The ground-state spin of Fe₈ as a sulfide-bridged singly bridged double cubane

Sites 1, 2, 3 are Fe³⁺ (s = 5/2); sites 4…8 are Fe²⁺ (s = 2). H = Σ J Sᵢ·Sⱼ over 13 bonds (model values, cm⁻¹):
J = 300 on 1–2, 1–3, 2–3
J = 150 on 1–4, 2–4, 3–4, 6–7, 6–8, 7–8
J = 100 on 4–5
J = 50 on 5–6, 5–7, 5–8
Without diagonalizing, which total spin from 1/2 to 35/2 has the least energy E(S)? M is the total Sᶻ.

Bounds are rounded outwards (lower ones down, upper ones up). Differences and the percentage come from the printed bounds.

Lieb–Mattis fails on the loop 1–2–3–1, with its 3 antiferromagnetic bonds. A best collinear state turns 2, 3, 5, 6 down and frustrates 1–4, 2–3, 5–6, 7–8, for an energy −10675 + 2×3425 = −3825 and |M| = 1/2.

S(A) sums the spins on the sites A, and a ⊗ b → c gives the sizes of two spins and of their sum. In a coupled state Sᵢ acts as gᵢS(A) (projection theorem), with g = 1 at first. Joining A to B adds the energy K times the product S(A)·S(B), where K = Σ J gᵢgⱼ over the bonds between them:
  S₆ with S₈, 2 ⊗ 2 → 2: product (6 − 6 − 6)/2 = −3, K = 150, energy −450; g scales by 1/2 and 1/2.
  S(6,8) with S₇, 2 ⊗ 2 → 0: product (0 − 6 − 6)/2 = −6, K = 2×150×(1/2) = 150, energy −900.
  S₁ with S₃, 5/2 ⊗ 5/2 → 2: product (6 − 8.75 − 8.75)/2 = −5.75, K = 300, energy −1725; g scales by 1/2 and 1/2.
  S(1,3) with S₂, 2 ⊗ 5/2 → 1/2: product (0.75 − 6 − 8.75)/2 = −7, K = 2×300×(1/2) = 300, energy −2100; g scales by (6 − 7)/0.75 = −4/3 and 7/3.
  S(1,2,3) with S₅, 1/2 ⊗ 2 → 5/2: product (8.75 − 0.75 − 6)/2 = 1, K = 0, energy 0; g scales by (0.75 + 1)/8.75 = 1/5 and 4/5.
  S(1,2,3,5) with S₄, 5/2 ⊗ 2 → 1/2: product (0.75 − 8.75 − 6)/2 = −7, K = 2×150×(−2/15) + 150×(7/15) + 100×(4/5) = 110, energy −770.
So min E ≤ −450 − 900 − 1725 − 2100 − 770 = −5945, with S = 1/2 carried by S(1…5). A matrix-product state certifies E(1/2) ≤ −5946.6. Any sector with a lower bound above that is out.

Split H − 350M into solvable pieces, whose minima add up to a lower bound. M′ is a piece's own M:
  100 S₄·S₅ − 200M′ is least at 2 ⊗ 2 → 1: 100×(−5) − 200×1 = −700
  75 S(1,2,3)² − 200M′ is least at spin 1/2: 75×0.75 − 200×(1/2) = −43.75
  50 S(6,7,8)² − 200M′ is least at spin 1: 50×2 − 200×1 = −100
  75 S(1,2,3,4)² − 150M′ is least at spin 1/2: 75×0.75 − 150×(1/2) = −18.75
  25 S(5,6,7,8)² − 150M′ is least at spin 2: 25×6 − 150×2 = −150
Bonds in several pieces get their full J: 2×150 = 300 on 1–2; 100 + 50 = 150 on 6–7. The pieces' fields total 200 + 150 = 350 on every site. Subtract the squares' s(s+1) terms, 5887.5. The sum is −700 − 43.75 − 100 − 18.75 − 150 − 5887.5 = −6900, so at M = S, E(S) ≥ −6900 + 350S. That reaches −5946.6 at S ≈ 2.72, and excludes S ≥ 7/2.

A moment bound minimizes ⟨H⟩ requiring only ⟨O†O⟩ ≥ 0 for spin polynomials O of a given degree (at degree 3, scalars and vectors on connected sites), and that S² acts as S(S+1) in the moments used. Optimality adds two facts about a sector's lowest state: ⟨[H, Sᵢ·Sⱼ×Sₖ]⟩ = 0, and ⟨[O, [H, O]]⟩ ≥ 0 for O = Σ c Sᵢ·Sⱼ. Certified bounds on E(S) (costs are for S = 1/2), with a dash where one wasn't run:
S | multiplets | degree 1 (8 moments, <0.1 s) ≥ | degree 2 (65, <0.1 s) ≥ | + optimality (65, <0.1 s) ≥ | + degree 3 (204, 0.2 s) ≥ | trial ≤
1/2 | 2900 | −6152.1 | −5959.7 | −5959.6 | −5958.1 | −5946.6
3/2 | 5409 | −6046.9 | −5853.5 | −5852.2 | −5847.1 | −5823.4
5/2 | 7221 | −5859.4 | −5641.9 | – | – | –
The spins not listed are already excluded.

Degree 1 removes S = 5/2; degree 2 removes S = 3/2. E(1/2) is enclosed to 11.5 cm⁻¹ (0.19% of 5946.6). So the ground state has S = 1/2, as the collinear state suggests. The lowest level of another spin lies between −5847.1 + 5946.6 = 99.5 and −5823.4 + 5958.1 = 134.7 cm⁻¹ higher.

Uncertified, symmetrized ⟨Sᵢ·Sⱼ⟩ at S = 1/2 in the last relaxation (trial state in brackets), for one bond of each symmetry class: −4.17 (−4.25) on 1–2, −0.69 (−0.48) on 1–4, −5.33 (−5.53) on 4–5, −0.22 (0.00) on 5–6, −2.95 (−3.00) on 6–7.